Choosing operators to bound an observable: two C–H σ bonds and one unpaired electron of H₃C···H···CH₂CH=CH₂ with H1 1.78 Å from C2 and 1.13 Å from C6

The reacting complex H₃C···H···CH₂CH=CH₂, with H1 1.78 Å from C2 and 1.13 Å from C6, in a straight line. Bond lengths in Å: C2–H5 1.08. We keep 5 electrons in 5 atom-centred combinations of ROHF/cc-pVDZ orbitals of the doublet, and freeze the other 28. They are 1 = s(H1), 2 = sp(C6→H1), 3 = sp(C2→H5), 4 = s(H5), 5 = sp(C2).

Let a_p and b_p remove an up and a down electron from orbital p, and E_pq = a_p†a_q + b_p†b_q. Then H = Σ h_pq E_pq + ½ Σ (pq|rs) (E_pq E_rs − δ_qr E_ps) is defined by these rounded integrals, with h_pq = h_qp and (pq|rs) = (qp|rs) = (rs|pq). Any others are set to zero. That can drop small repulsion integrals, apart from their mean field, which we add to h. With that and the rounding, this H is only a model of the active space. Energies are in millihartree.
h11 = −1707, h22 = −1508, h33 = −2001, h44 = −1609, h55 = −1881, h12 = −430, h13 = −14, h14 = −9, h15 = −147, h23 = −4, h24 = 2, h25 = 19, h34 = −425, h35 = −102, h45 = 4
(11|11) = 845, (11|22) = 497, (11|33) = 291, (11|44) = 220, (11|55) = 357, (22|22) = 774, (22|33) = 194, (22|44) = 162, (22|55) = 223, (33|33) = 797, (33|44) = 499, (33|55) = 585, (44|44) = 803, (44|55) = 362, (55|55) = 624
(12|12) = 15, (15|15) = 8, (34|34) = 15, (35|35) = 58, (45|45) = 7
(11|12) = 25, (11|13) = −6, (11|14) = −3, (11|15) = −6, (11|24) = −2, (11|25) = −6, (11|34) = −3, (11|35) = 26, (11|45) = 12, (22|13) = −4, (22|15) = −11, (22|24) = −4, (22|25) = 2, (22|35) = 12, (22|45) = 7, (33|14) = −3, (33|15) = −19, (33|23) = 5, (33|24) = 2, (33|25) = 14, (33|34) = 7, (33|35) = 9, (33|45) = 3, (44|13) = 2, (44|14) = −6, (44|15) = −7, (44|23) = 2, (44|24) = 3, (44|25) = 5, (44|34) = 28, (44|45) = −23, (55|14) = −2, (55|15) = −9, (55|23) = 2, (55|25) = 13, (55|34) = −13, (55|35) = 20, (55|45) = 15
(12|15) = −3, (12|25) = −2, (13|35) = −5, (15|35) = 4, (23|35) = 2, (34|35) = 2, (34|45) = −3

E₀ is the lowest energy of this finite-basis H for 5 electrons with total spin 1/2. ⟨H⟩ is linear in the moments γ_pq = ⟨E_pq⟩ and Γ(pq|rs) = ⟨E_pq E_rs⟩ − δ_qr γ_ps, the spin-free one- and two-electron reduced density matrices (RDMs). As H is real, we can take the state to be real, with γ_pq = γ_qp and Γ(pq|rs) = Γ(rs|pq) = Γ(qp|sr). Minimizing ⟨H⟩ over all values of the moments that meet a chosen set of necessary conditions is a semidefinite program, and gives a lower bound (the variational 2-RDM method, or bootstrap).

Our operators are the excitations E_pq, the triplet excitations M_pq = √6 b_p†a_q, the singlet pairs S_pq = b_q a_p + b_p a_q, the triplet pairs T_pq = √6 a_q a_p, the hole pairs S† and T†, and c_p = √2 a_p and c†. The square roots only clear fractions. Averaging a state over all directions of its spin leaves γ and Γ unchanged, so we always do so, for trial states too. Then γ and Γ determine the averages of our operators' products. Normal ordering gives
⟨E_pq†E_rs⟩ = δ_pr γ_qs + Γ(qp|rs)
⟨M_pq†M_rs⟩ = 3δ_pr γ_qs − Γ(qp|rs) − 2Γ(qs|rp)
⟨S_pq†S_rs⟩ = Γ(pr|qs) + Γ(ps|qr)
⟨T_pq†T_rs⟩ = Γ(pr|qs) − Γ(ps|qr)

The N-representability conditions that we impose are:
- Sum rules, two for the number of electrons and one for the total spin: Σ γ_pp = 5, Σ_r Γ(pq|rr) = 4γ_pq and Σ Γ(pq|qp) = −4.
- Box bounds: 0 ≤ γ_pp ≤ 2, 0 ≤ Γ(pp|qq) ≤ 4, and any other γ is within ±1 and Γ within ±2.
- ⟨A†A⟩ ≥ 0 for each single operator A above.
- The square O†O has ⟨O†O⟩ ≥ 0 for every real combination O of the operators in a chosen basis, so that their moment matrix ⟨A†B⟩ is positive semidefinite. It has a block for each type of operator, and the constant 1 counts as type E. Complete blocks give the P (S, T), Q (S†, T†) and G (E, M) conditions.

This H is small enough to diagonalize, so we do that first. To make a trial state, we take the main kets of the exact lowest state, and optimize and round their amplitudes. This trial state, which we don't normalize, gives an upper bound. In its kets, pq creates the singlet pair a_p†b_q† + a_q†b_p†, pp creates a_p†b_p†, and a lone p creates a_p†.
ψ = 100|22 34 5⟩ + 98|12 34 5⟩ + 94|22 33 5⟩ + 91|12 33 5⟩ + 75|11 34 5⟩ + 70|12 44 5⟩ + 70|22 44 5⟩ + 68|11 33 5⟩ + 55|11 44 5⟩ − 29|11 33 2⟩ − 28|11 34 2⟩ + 28|22 33 1⟩ − 28|34 55 2⟩ + 27|22 34 1⟩ − 25|33 55 2⟩ − 22|44 55 2⟩ − 19|34 55 1⟩ − 18|11 44 2⟩ + 17|22 44 1⟩ − 17|33 55 1⟩ − 16|44 55 1⟩ − 13|15 33 2⟩ − 13|15 34 2⟩ − 11|12 33 4⟩ − 10|15 44 2⟩ − 10|22 33 4⟩ − 7|11 33 4⟩ + 7|12 44 3⟩ + 7|22 44 3⟩ + 6|12 35 4⟩ + 5|11 44 3⟩ + 5|22 35 4⟩ − 4|11 23 5⟩ + 4|11 35 4⟩ − 4|22 55 4⟩ − 3|11 24 5⟩ − 3|12 55 4⟩ + 3|13 22 5⟩ + 3|14 22 5⟩ + |33 45 2⟩
Its energy is U ≈ −6796.203, and its correlation energy, counted from the determinant of its most occupied natural orbitals, is 30. The orbitals hold 0.89, 1.12, 1.11, 0.89 and 0.99 electrons. By the gap we mean U minus the lower bound, and by a gain or loss a rise or fall of the lower bound. We also solve with complete blocks beforehand, and use that bound and E₀ to judge our progress and decide when to stop.

We want to bound X = γ55 − Γ(55|55) in the lowest state with this number and spin. It is the probability that orbital 5 holds exactly one electron, and is 0.927 in ψ. That lowest state has ⟨H⟩ ≤ U, so we add that to the conditions, and find the least and the greatest X that they allow. We start from 25 operators, and add 27 by a greedy search for the energy's bound. That gives this basis:
Complete blocks: S†, T†
Block E: all but the constant, E13, E14, E15, E21, E22, E23, E24, E25, E32, E42 and E45
Block M: M43, M44, M45
Block S: S11, S12, S15, S22, S23, S34, S44
Block T: T12, T15, T25

We first find the interval that complete blocks allow, so that we can stop if ours gets nearly as narrow. At each step we look for single operators or groups of up to three that would rule out the solution at either end, and shortlist them by cheap estimates that use ψ. We try each candidate by solving for both ends again, and keep the one that narrows the interval most per operator. Those that we show or work through are picked afterwards: the winner, the best for each end and for the energy, and a sample that favours the better ones. We give each with the lowest eigenvalue that its block would have at each end's solution, and with what it would gain for the energy's own lower bound. The ends are rounded outwards, and their rises and falls follow from the rounded ends. Choices are made before rounding, and ties or very near ties are broken arbitrarily. Gains, losses and computed bounds follow from the rounded gaps, so a very small gain or loss shows as zero. Moments, matrix entries, weights and other diagnostics are each rounded from unrounded values, so they can disagree in the last digits, or show as zero when small. Numbers are computed in floating point unless they are called proved. Proved bounds are also rounded outwards, and the proof rounds U up. By the minimizer we mean the optimal moments, taken near their analytic centre if they aren't unique.

Step 1. Now 0.515 ≤ X ≤ 0.999, and the gap is 26.79. We try 27 candidates, and show 8.
The solution with the greatest X has Γ(14|45) = 0.50 (−0.12 in ψ; coefficient 0 in ⟨H⟩) and Γ(24|45) = −0.36 (−0.01 in ψ; coefficient 0 in ⟨H⟩). For A = M51, B = M52 and C = M44,
⟨A†A⟩ = 3γ11 − 2Γ(11|55) − Γ(15|51) = 1.13
⟨A†B⟩ = 3γ12 − 2Γ(12|55) − Γ(15|52) = 1.52, ⟨B†B⟩ = 3γ22 − 2Γ(22|55) − Γ(25|52) = 1.58
⟨A†C⟩ = −2Γ(14|45) − Γ(15|44) = −1.18, ⟨B†C⟩ = −2Γ(24|45) − Γ(25|44) = 0.70, ⟨C†C⟩ = 3γ44 − 3Γ(44|44) = 1.87
So O = A − 0.8B + 0.6C has ⟨O†O⟩ = −1.7, against 0.85 in ψ.
add | eigenvalue at the least X | at the greatest | rise of the least X | fall of the greatest | gain for the energy
E22 | −0.13 | −0.13 | 0.084 | 0.005 | 1.51
1 | −0.033 | −0.030 | 0.084 | 0.005 | 1.51
E23, E24 | −0.74 | −0.81 | 0.022 | 0.000 | 0.83
E42 | −0.89 | −0.46 | 0.023 | 0.001 | 1.34
M21, M22 | −1.5 | −0.57 | 0.024 | 0.000 | 1.26
M33 | −0.14 | −0.051 | 0.052 | 0.000 | 0.16
M51, M52 | −0.15 | −1.8 | 0.008 | 0.001 | 0.11
S55 | −0.77 | −0.14 | 0.043 | 0.008 | 1.53
We keep E22, which counts the electrons in sp(C6→H1).

Step 2. Now 0.599 ≤ X ≤ 0.994, and the gap is 25.28. We try 26 candidates, and show 8.
The solution with the least X has Γ(33|33) = 0.62 (0.53 in ψ), Γ(34|43) = 0.61 (0.57 in ψ; coefficient 15 in ⟨H⟩, counting every term with this moment), γ33 = 1.09, γ44 = 0.91, Γ(33|44) = 0.61 and Γ(44|44) = 0.31. For O = M33 + 0.9 M44,
⟨O†O⟩ = [3γ33 − 3Γ(33|33)] + 0.81[3γ44 − 3Γ(44|44)] − 1.8[Γ(33|44) + 2Γ(34|43)] = 1.41 + 1.46 − 3.29 = −0.42, against 0.040 in ψ.
add | at the least | at the greatest | rise | fall | energy
E15 | −0.20 | −0.014 | 0.052 | 0.004 | 1.14
E42 | −0.63 | −0.41 | 0.049 | 0.001 | 1.92
M21 | −0.45 | −0.045 | 0.026 | 0.000 | 1.12
M33 | −0.25 | −0.038 | 0.093 | 0.001 | 0.87
M51, M52 | −0.034 | −0.81 | 0.002 | 0.000 | 0.12
M55 | −0.10 | −0.018 | 0.016 | 0.000 | 3.05
S13, S14, S24 | −0.78 | −0.24 | 0.095 | 0.002 | 5.02
S55 | −0.63 | −0.052 | 0.025 | 0.004 | 1.36
We keep M33, which flips the spin in sp(C2→H5).

Step 3. Now 0.692 ≤ X ≤ 0.993, and the gap is 24.41. We try 28 candidates, and show 7.
The solution with the least X has Γ(45|45) = −0.16 (0.00 in ψ; coefficient 7 in ⟨H⟩), Γ(35|45) = 0.20 (0.00 in ψ; coefficient 0 in ⟨H⟩), Γ(33|44) = 0.60, Γ(34|43) = 0.57, Γ(34|44) = 0.42, Γ(44|44) = 0.29 and Γ(55|55) = 0.32. For O = S44 − 0.8 S34 + 0.7 S55,
⟨O†O⟩ = 2Γ(44|44) + 0.64[Γ(33|44) + Γ(34|43)] + 0.98Γ(55|55) − 3.2Γ(34|44) + 2.8Γ(45|45) − 2.24Γ(35|45) = 0.58 + 0.75 + 0.31 − 1.34 − 0.45 − 0.45 = −0.60, against 0.065 in ψ.
add | at the least | at the greatest | rise | fall | energy
E15 | −0.11 | −0.018 | 0.028 | 0.004 | 1.13
E23, E24 | −0.44 | −0.63 | 0.015 | 0.000 | 0.95
E25 | −0.12 | −0.028 | 0.021 | 0.003 | 0.72
M12, M21 | −0.84 | −0.31 | 0.016 | 0.000 | 1.22
M51, M52 | −0.046 | −1.3 | 0.002 | 0.000 | 0.16
M55 | −0.11 | −0.026 | 0.014 | 0.000 | 2.82
S55 | −0.43 | −0.067 | 0.015 | 0.003 | 1.32
We keep E15, which moves an electron from sp(C2) to s(H1).

Step 4. Now 0.720 ≤ X ≤ 0.989, and the gap is 23.28. We try 28 candidates, and show 10.
The solution with the least X has Γ(14|42) = −0.18 (−0.42 in ψ; coefficient 0 in ⟨H⟩), Γ(14|41) = −0.56 (−0.40 in ψ; coefficient 0 in ⟨H⟩), Γ(24|42) = −0.66 (−0.49 in ψ; coefficient 0 in ⟨H⟩), Γ(11|44) = 0.81, Γ(12|44) = 0.80 and Γ(22|44) = 0.98. For O = S14 − 0.9 S24,
⟨O†O⟩ = [Γ(11|44) + Γ(14|41)] + 0.81[Γ(22|44) + Γ(24|42)] − 1.8[Γ(12|44) + Γ(14|42)] = 0.25 + 0.26 − 1.12 = −0.61, against 0.048 in ψ.
add | at the least | at the greatest | rise | fall | energy
E14 | −0.071 | −0.21 | 0.003 | 0.000 | 0.50
E21 | −0.074 | −0.028 | 0.029 | 0.001 | 1.92
E23, E24 | −0.38 | −0.58 | 0.011 | 0.001 | 1.04
E32 | −0.38 | −0.34 | 0.017 | 0.002 | 1.47
E42 | −0.54 | −0.48 | 0.025 | 0.003 | 2.25
M34 | −0.044 | −0.020 | 0.019 | 0.000 | 0.75
M55 | −0.11 | −0.029 | 0.014 | 0.001 | 2.94
S14, S24 | −0.52 | −0.33 | 0.014 | 0.000 | 1.28
S25 | −0.063 | −0.091 | 0.012 | 0.000 | 0.27
T13 | −0.059 | −0.018 | 0.007 | 0.000 | 0.49
We keep E21, which moves an electron from s(H1) to sp(C6→H1).

Step 5. Now 0.749 ≤ X ≤ 0.988, and the gap is 21.36. We try 28 candidates, and show 8.
The solution with the least X has Γ(14|42) = −0.18 (−0.42 in ψ; coefficient 0 in ⟨H⟩), Γ(14|41) = −0.54 (−0.40 in ψ; coefficient 0 in ⟨H⟩), Γ(24|42) = −0.66 (−0.49 in ψ; coefficient 0 in ⟨H⟩), γ11 = 0.90, γ12 = 0.90 and γ22 = 1.10. For O = E41 − 0.9 E42,
⟨O†O⟩ = [γ11 + Γ(14|41)] + 0.81[γ22 + Γ(24|42)] − 1.8[γ12 + Γ(14|42)] = 0.36 + 0.36 − 1.30 = −0.58, against 0.068 in ψ.
add | at the least | at the greatest | rise | fall | energy
E13 | −0.075 | −0.10 | 0.010 | 0.001 | 0.85
E14 | −0.11 | −0.23 | 0.004 | 0.001 | 0.59
E42 | −0.56 | −0.55 | 0.021 | 0.004 | 2.38
M21 | −0.33 | −0.11 | 0.010 | 0.001 | 0.84
M34 | −0.044 | −0.012 | 0.018 | 0.001 | 0.60
S13, S14, S24 | −0.67 | −0.38 | 0.040 | 0.004 | 4.49
S45 | −0.10 | −0.45 | 0.004 | 0.001 | 0.37
T23 | −0.12 | −0.014 | 0.010 | 0.001 | 0.77
We keep E42, which moves an electron from sp(C6→H1) to s(H5).

Step 6. Now 0.770 ≤ X ≤ 0.984, and the gap is 18.98. We try 26 candidates, and show 7.
The solution with the least X has Γ(34|34) = 0.37 (0.40 in ψ; coefficient 15 in ⟨H⟩) and γ33 = 1.093 (1.112 in ψ). For A = M33, B = M34 and C = M43,
⟨A†A⟩ = 3γ33 − 3Γ(33|33) = 1.736
⟨A†B⟩ = 3γ34 − 3Γ(33|34) = 1.264, ⟨B†B⟩ = 3γ44 − 2Γ(33|44) − Γ(34|43) = 0.91
⟨A†C⟩ = −3Γ(33|34) = −1.610, ⟨B†C⟩ = −3Γ(34|34) = −1.106, ⟨C†C⟩ = 3γ33 − 2Γ(33|44) − Γ(34|43) = 1.49
So O = A − 0.7B + 0.6C has ⟨O†O⟩ = −0.054, against 0.023 in ψ.
add | at the least | at the greatest | rise | fall | energy
E14, E24 | −0.18 | −0.14 | 0.012 | 0.001 | 1.80
E23, E24 | −0.40 | −0.25 | 0.015 | 0.002 | 2.23
E45 | −0.033 | −0.069 | 0.006 | 0.002 | 1.29
M11, M22 | −0.11 | −0.072 | 0.026 | 0.003 | 3.31
M34 | −0.032 | −0.0065 | 0.013 | 0.001 | 0.43
M51, M52 | −0.34 | −0.32 | 0.010 | 0.001 | 1.82
M55 | −0.017 | −0.016 | 0.004 | 0.002 | 1.91
We keep M11 and M22.

Step 7. Now 0.796 ≤ X ≤ 0.981, and the gap is 15.67. We try 28 candidates, and show 11.
The solution with the least X has Γ(34|34) = 0.37 (0.40 in ψ; coefficient 15 in ⟨H⟩) and γ33 = 1.098 (1.112 in ψ). For A = M33, B = M34 and C = M43,
⟨A†A⟩ = 3γ33 − 3Γ(33|33) = 1.745
⟨A†B⟩ = 3γ34 − 3Γ(33|34) = 1.250, ⟨B†B⟩ = 3γ44 − 2Γ(33|44) − Γ(34|43) = 0.92
⟨A†C⟩ = −3Γ(33|34) = −1.623, ⟨B†C⟩ = −3Γ(34|34) = −1.107, ⟨C†C⟩ = 3γ33 − 2Γ(33|44) − Γ(34|43) = 1.51
So O = A − 0.6B + 0.6C has ⟨O†O⟩ = −0.031, against 0.0086 in ψ.
add | at the least | at the greatest | rise | fall | energy
E13, E14 | −0.22 | −0.12 | 0.013 | 0.002 | 1.23
E13, E23 | −0.091 | −0.12 | 0.010 | 0.001 | 1.17
E24 | −0.086 | −0.069 | 0.004 | 0.001 | 0.98
E45 | −0.039 | −0.072 | 0.004 | 0.002 | 0.81
M15, M25 | −0.12 | −0.28 | 0.003 | 0.001 | 0.78
M23 | −0.051 | −0.014 | 0.006 | 0.001 | 0.52
M24 | −0.029 | −0.0075 | 0.005 | 0.000 | 0.61
M25 | −0.10 | −0.082 | 0.001 | 0.000 | 0.31
M34 | −0.075 | −0.022 | 0.010 | 0.000 | 0.50
S35, S45 | −0.30 | −0.20 | 0.007 | 0.001 | 0.93
T35 | −0.028 | −0.00059 | 0.003 | 0.000 | 0.13
We keep M34, which moves an electron from s(H5) to sp(C2→H5) and flips its spin.

Step 8. Now 0.806 ≤ X ≤ 0.981, and the gap is 15.17. We try 27 candidates, and show 11.
The solution with the least X has Γ(12|51) = 0.34 (0.26 in ψ; coefficient −6 in ⟨H⟩) and Γ(11|23) = −0.13 (−0.03 in ψ; coefficient 0 in ⟨H⟩). For A = T12, B = T15 and C = T13,
⟨A†A⟩ = Γ(11|22) − Γ(12|21) = 0.216
⟨A†B⟩ = Γ(11|25) − Γ(12|51) = −0.468, ⟨B†B⟩ = Γ(11|55) − Γ(15|51) = 1.01
⟨A†C⟩ = Γ(11|23) − Γ(12|31) = −0.26, ⟨B†C⟩ = Γ(11|35) − Γ(13|51) = 0.04, ⟨C†C⟩ = Γ(11|33) − Γ(13|31) = 1.50
So O = A + 0.4B + 0.2C has ⟨O†O⟩ = −0.034, against 0.056 in ψ.
add | at the least | at the greatest | rise | fall | energy
E13, E14 | −0.21 | −0.12 | 0.012 | 0.002 | 1.20
E45 | −0.030 | −0.054 | 0.004 | 0.002 | 1.00
M14 | −0.048 | −0.016 | 0.004 | 0.001 | 0.32
M15 | −0.025 | −0.042 | 0.002 | 0.001 | 0.54
M15, M25 | −0.20 | −0.28 | 0.006 | 0.001 | 1.12
M55 | −0.012 | −0.018 | 0.004 | 0.002 | 1.17
S13 | −0.10 | −0.049 | 0.003 | 0.001 | 0.32
S13, S14 | −0.21 | −0.075 | 0.004 | 0.001 | 0.34
S25 | −0.067 | −0.032 | 0.003 | 0.001 | 0.25
T13 | −0.031 | −0.010 | 0.007 | 0.001 | 0.49
T23 | −0.057 | −0.019 | 0.009 | 0.001 | 0.68
We keep T23, which takes a triplet pair from sp(C6→H1) and sp(C2→H5).

Step 9. Now 0.815 ≤ X ≤ 0.980, and the gap is 14.49. We try 28 candidates, and show 9.
The solution with the least X has Γ(12|51) = 0.35 (0.26 in ψ; coefficient −6 in ⟨H⟩) and Γ(12|41) = 0.11 (0.01 in ψ; coefficient 0 in ⟨H⟩). For A = T12, B = T15 and C = T14,
⟨A†A⟩ = Γ(11|22) − Γ(12|21) = 0.219
⟨A†B⟩ = Γ(11|25) − Γ(12|51) = −0.467, ⟨B†B⟩ = Γ(11|55) − Γ(15|51) = 1.00
⟨A†C⟩ = Γ(11|24) − Γ(12|41) = −0.16, ⟨B†C⟩ = Γ(11|45) − Γ(14|51) = −0.22, ⟨C†C⟩ = Γ(11|44) − Γ(14|41) = 1.24
So O = A + 0.5B + 0.2C has ⟨O†O⟩ = −0.056, against 0.068 in ψ.
add | at the least | at the greatest | rise | fall | energy
E14 | −0.023 | −0.022 | 0.002 | 0.001 | 0.90
E23, E24 | −0.27 | −0.17 | 0.008 | 0.001 | 1.22
E25 | −0.032 | −0.031 | 0.002 | 0.001 | 0.61
E45 | −0.028 | −0.051 | 0.005 | 0.002 | 0.95
M13 | −0.020 | −0.013 | 0.003 | 0.001 | 0.46
M55 | −0.016 | −0.018 | 0.005 | 0.001 | 1.23
S14 | −0.046 | −0.062 | 0.001 | 0.000 | 0.15
T14 | −0.11 | −0.037 | 0.005 | 0.000 | 0.42
T45 | −0.046 | −0.0021 | 0.004 | 0.000 | 0.55
We keep E45, which moves an electron from sp(C2) to s(H5).

Step 10. Now 0.820 ≤ X ≤ 0.978, and the gap is 13.54. We try 27 candidates, and show 12.
The solution with the least X has Γ(33|44) = 0.607 (0.584 in ψ) and γ33 = 1.107 (1.112 in ψ). For A = M33, B = M43, C = M44 and D = M24,
⟨A†A⟩ = 3γ33 − 3Γ(33|33) = 1.7517
⟨A†B⟩ = −3Γ(33|34) = −1.6354, ⟨B†B⟩ = 3γ33 − 2Γ(33|44) − Γ(34|43) = 1.5433
⟨A†C⟩ = −Γ(33|44) − 2Γ(34|43) = −1.7365, ⟨B†C⟩ = 3γ34 − 3Γ(34|44) = 1.6172, ⟨C†C⟩ = 3γ44 − 3Γ(44|44) = 1.782
⟨A†D⟩ = −2Γ(23|34) − Γ(24|33) = 0.0675, ⟨B†D⟩ = −3Γ(24|34) = 0.065, ⟨C†D⟩ = −3Γ(24|44) = 0.075, ⟨D†D⟩ = 3γ44 − 2Γ(22|44) − Γ(24|42) = 1.25
So O = A + 0.77B + 0.28C − 0.1D has ⟨O†O⟩ = −0.0024, against 0.013 in ψ.
add | at the least | at the greatest | rise | fall | energy
E13 | −0.020 | −0.022 | 0.001 | 0.000 | 0.59
E14 | −0.031 | −0.029 | 0.003 | 0.001 | 1.13
S55 | −0.10 | −0.11 | 0.004 | 0.001 | 0.81
E23, E24 | −0.25 | −0.14 | 0.009 | 0.001 | 1.46
E24 | −0.073 | −0.035 | 0.004 | 0.001 | 1.11
E32 | −0.026 | −0.023 | 0.002 | 0.000 | 0.29
M24 | −0.012 | −0.0069 | 0.001 | 0.000 | 0.25
S14 | −0.043 | −0.060 | 0.000 | 0.000 | 0.23
S24 | −0.023 | −0.081 | 0.000 | 0.000 | 0.22
S35, S45 | −0.28 | −0.15 | 0.004 | 0.000 | 0.39
T35, T45 | −0.17 | −0.066 | 0.004 | 0.000 | 0.78
T45 | −0.046 | −0.0058 | 0.004 | 0.000 | 0.61
We keep S55, which takes a singlet pair from sp(C2).

Step 11. Now 0.824 ≤ X ≤ 0.977, and the gap is 12.73. We try 27 candidates, and show 6.
The solution with the greatest X has Γ(14|45) = −0.02 (−0.12 in ψ; coefficient 0 in ⟨H⟩) and Γ(24|35) = −0.07 (0.00 in ψ; coefficient 0 in ⟨H⟩). For A = M43, B = M15, C = M25 and D = M44,
⟨A†A⟩ = 3γ33 − 2Γ(33|44) − Γ(34|43) = 1.54
⟨A†B⟩ = −2Γ(14|35) − Γ(15|34) = 0.08, ⟨B†B⟩ = 3γ55 − 2Γ(11|55) − Γ(15|51) = 1.52
⟨A†C⟩ = −2Γ(24|35) − Γ(25|34) = 0.19, ⟨B†C⟩ = −2Γ(12|55) − Γ(15|52) = −1.45, ⟨C†C⟩ = 3γ55 − 2Γ(22|55) − Γ(25|52) = 1.46
⟨A†D⟩ = 3γ34 − 3Γ(34|44) = 1.64, ⟨B†D⟩ = −2Γ(14|45) − Γ(15|44) = −0.11, ⟨C†D⟩ = −2Γ(24|45) − Γ(25|44) = −0.14, ⟨D†D⟩ = 3γ44 − 3Γ(44|44) = 1.78
So O = A − 0.9B − 0.9C − 0.9D has ⟨O†O⟩ = −0.80, against 0.25 in ψ.
add | at the least | at the greatest | rise | fall | energy
E13, E14 | −0.17 | −0.16 | 0.010 | 0.003 | 1.82
E14 | −0.038 | −0.034 | 0.004 | 0.002 | 1.31
M15, M25 | −0.25 | −0.33 | 0.009 | 0.002 | 1.69
M15, M25, M51 | −0.26 | −0.37 | 0.017 | 0.003 | 2.77
M23 | −0.018 | −0.0059 | 0.001 | 0.000 | 0.08
M55 | −0.016 | −0.016 | 0.005 | 0.001 | 1.09
We keep M15, M25 and M51.

Step 12. Now 0.8417 ≤ X ≤ 0.9732, and the gap is 9.96. We try 29 candidates, and show 8.
The solution with the least X has Γ(25|52) = −0.701 (−0.64 in ψ; coefficient 0 in ⟨H⟩), Γ(15|52) = −0.426 (−0.450 in ψ; coefficient 0 in ⟨H⟩), Γ(22|55) = 1.048 (1.076 in ψ), Γ(11|55) = 0.816, Γ(12|55) = 0.901 and Γ(15|51) = −0.196. For O = S25 − 0.8 S15,
⟨O†O⟩ = [Γ(22|55) + Γ(25|52)] + 0.64[Γ(11|55) + Γ(15|51)] − 1.6[Γ(12|55) + Γ(15|52)] = 0.3470 + 0.3968 − 0.7600 = −0.0162, against 0.019 in ψ.
add | at the least | at the greatest | rise | fall | energy
E13 | −0.011 | −0.0055 | 0.0022 | 0.0006 | 0.31
E25 | −0.033 | −0.027 | 0.0034 | 0.0008 | 0.47
M14 | −0.023 | −0.018 | 0.0027 | 0.0009 | 0.54
M21 | −0.018 | −0.053 | 0.0018 | 0.0012 | 0.84
M31, M32 | −0.15 | −0.015 | 0.0013 | 0.0002 | 0.28
M55 | −0.027 | −0.022 | 0.0043 | 0.0013 | 0.53
S25 | −0.062 | −0.0064 | 0.0045 | 0.0003 | 0.27
S35, S45 | −0.055 | −0.13 | 0.0023 | 0.0006 | 0.21
We keep M55, which flips the spin in sp(C2).

Step 13. Now 0.8460 ≤ X ≤ 0.9719, and the gap is 9.43. We try 27 candidates, and show 10.
The solution with the least X has Γ(25|52) = −0.70 (−0.64 in ψ; coefficient 0 in ⟨H⟩) and Γ(23|54) = −0.04 (0.00 in ψ; coefficient 0 in ⟨H⟩). For A = S25, B = S44, C = S15 and D = S34,
⟨A†A⟩ = Γ(22|55) + Γ(25|52) = 0.35
⟨A†B⟩ = 2Γ(24|54) = 0.014, ⟨B†B⟩ = 2Γ(44|44) = 0.60
⟨A†C⟩ = Γ(12|55) + Γ(15|52) = 0.473, ⟨B†C⟩ = 2Γ(14|54) = −0.008, ⟨C†C⟩ = Γ(11|55) + Γ(15|51) = 0.63
⟨A†D⟩ = Γ(23|54) + Γ(24|53) = −0.036, ⟨B†D⟩ = 2Γ(34|44) = 0.838, ⟨C†D⟩ = Γ(13|54) + Γ(14|53) = 0.052, ⟨D†D⟩ = Γ(33|44) + Γ(34|43) = 1.18
So O = A − 0.9B − 0.8C + 0.7D has ⟨O†O⟩ = −0.14, against 0.021 in ψ.
add | at the least | at the greatest | rise | fall | energy
E23 | −0.0084 | −0.0091 | 0.0018 | 0.0005 | 0.37
E23, E24 | −0.079 | −0.086 | 0.0062 | 0.0023 | 1.23
E32 | −0.026 | −0.024 | 0.0022 | 0.0003 | 0.23
M13 | −0.0082 | −0.0069 | 0.0012 | 0.0004 | 0.27
M21 | −0.022 | −0.058 | 0.0012 | 0.0021 | 0.89
M24 | −0.018 | −0.011 | 0.0013 | 0.0006 | 0.45
M52 | −0.011 | −0.018 | 0.0002 | 0.0002 | 0.05
S14 | −0.015 | −0.051 | 0.0002 | 0.0004 | 0.11
S25 | −0.054 | −0.0054 | 0.0032 | 0.0004 | 0.25
S35, S45 | −0.052 | −0.14 | 0.0017 | 0.0004 | 0.16
We keep E23 and E24.

Step 14. Now 0.8522 ≤ X ≤ 0.9696, and the gap is 8.20. We try 27 candidates, and show 7.
The solution with the greatest X has Γ(35|53) = −0.622 (−0.588 in ψ; coefficient 58 in ⟨H⟩). For A = S35, B = S45 and C = S55,
⟨A†A⟩ = Γ(33|55) + Γ(35|53) = 0.4680
⟨A†B⟩ = Γ(34|55) + Γ(35|54) = 0.4916, ⟨B†B⟩ = Γ(44|55) + Γ(45|54) = 0.5123
⟨A†C⟩ = 2Γ(35|55) = 0.018, ⟨B†C⟩ = 2Γ(45|55) = 0.009, ⟨C†C⟩ = 2Γ(55|55) = 0.04
So O = A − B − 0.2C has ⟨O†O⟩ = −0.0049, against 0.017 in ψ.
add | at the least | at the greatest | rise | fall | energy
E25 | −0.037 | −0.017 | 0.0032 | 0.0007 | 0.35
E32 | −0.026 | −0.012 | 0.0026 | 0.0002 | 0.17
M12 | −0.021 | −0.028 | 0.0019 | 0.0019 | 0.68
M21 | −0.029 | −0.029 | 0.0014 | 0.0023 | 0.81
M24 | −0.011 | −0.0064 | 0.0017 | 0.0005 | 0.31
S14, S25 | −0.051 | −0.014 | 0.0036 | 0.0005 | 0.38
S35, S45 | −0.037 | −0.019 | 0.0013 | 0.0004 | 0.15
We keep E25, which moves an electron from sp(C2) to sp(C6→H1).

Step 15. Now 0.8554 ≤ X ≤ 0.9689, and the gap is 7.85. We try 22 candidates, and show 8.
The solution with the least X has Γ(15|55) = 0.19 (0.12 in ψ; coefficient −18 in ⟨H⟩) and Γ(25|52) = −0.70 (−0.64 in ψ; coefficient 0 in ⟨H⟩). For A = S25, B = S15, C = S55 and D = S34,
⟨A†A⟩ = Γ(22|55) + Γ(25|52) = 0.3550
⟨A†B⟩ = Γ(12|55) + Γ(15|52) = 0.4719, ⟨B†B⟩ = Γ(11|55) + Γ(15|51) = 0.6285
⟨A†C⟩ = 2Γ(25|55) = 0.2716, ⟨B†C⟩ = 2Γ(15|55) = 0.385, ⟨C†C⟩ = 2Γ(55|55) = 0.292
⟨A†D⟩ = Γ(23|54) + Γ(24|53) = −0.008, ⟨B†D⟩ = Γ(13|54) + Γ(14|53) = 0.059, ⟨C†D⟩ = 2Γ(35|45) = 0.00, ⟨D†D⟩ = Γ(33|44) + Γ(34|43) = 1.18
So O = A − 0.9B + 0.3C + 0.05D has ⟨O†O⟩ = −0.0072, against 0.027 in ψ.
add | at the least | at the greatest | rise | fall | energy
E14 | −0.024 | −0.011 | 0.0018 | 0.0004 | 0.40
M14 | −0.011 | −0.0064 | 0.0024 | 0.0006 | 0.41
M21 | −0.027 | −0.026 | 0.0025 | 0.0024 | 1.04
M23 | −0.0070 | −0.0048 | 0.0023 | 0.0006 | 0.32
M53 | −0.0010 | −0.0011 | 0.0004 | 0.0002 | 0.08
S14 | −0.0056 | −0.0038 | 0.0003 | 0.0000 | 0.09
S25 | −0.0068 | −0.010 | 0.0006 | 0.0001 | 0.10
T34, T35 | −0.021 | −0.00021 | 0.0014 | 0.0000 | 0.11
We keep M21, which moves an electron from s(H1) to sp(C6→H1) and flips its spin.

We have added 19 operators. We stop here to keep the program small. A greedy search for the energy's bound, in which we allow larger groups, would have added the constant, E13, E15, E21, E23, E24, E42, E45, M11, M12, M13, M15, M21, M22, M33, M34, M55, S55 and T23 instead.
basis | least X | greatest X | energy's gap
chosen for X | 0.857 | 0.967 | 6.81
chosen for the energy | 0.861 | 0.965 | 5.97
complete | 0.878 | 0.960 | 3.89

For a proof, we bound H + fX from below with our basis, where 1/|f| is about the multiplier of the energy condition at each end. The certificates, rounded to rational numbers and verified in exact arithmetic, prove that in every state with this number and spin:
⟨H⟩ + 170X ≥ −6650.37, so ⟨H⟩ ≤ −6796.20 gives X ≥ 0.857.
⟨H⟩ − 390X ≥ −7173.13, so ⟨H⟩ ≤ −6796.20 gives X ≤ 0.967.
So we have proved 0.857 ≤ X ≤ 0.967 in the lowest state of this H with this number and spin. The exact state from our earlier diagonalization has X ≈ 0.926.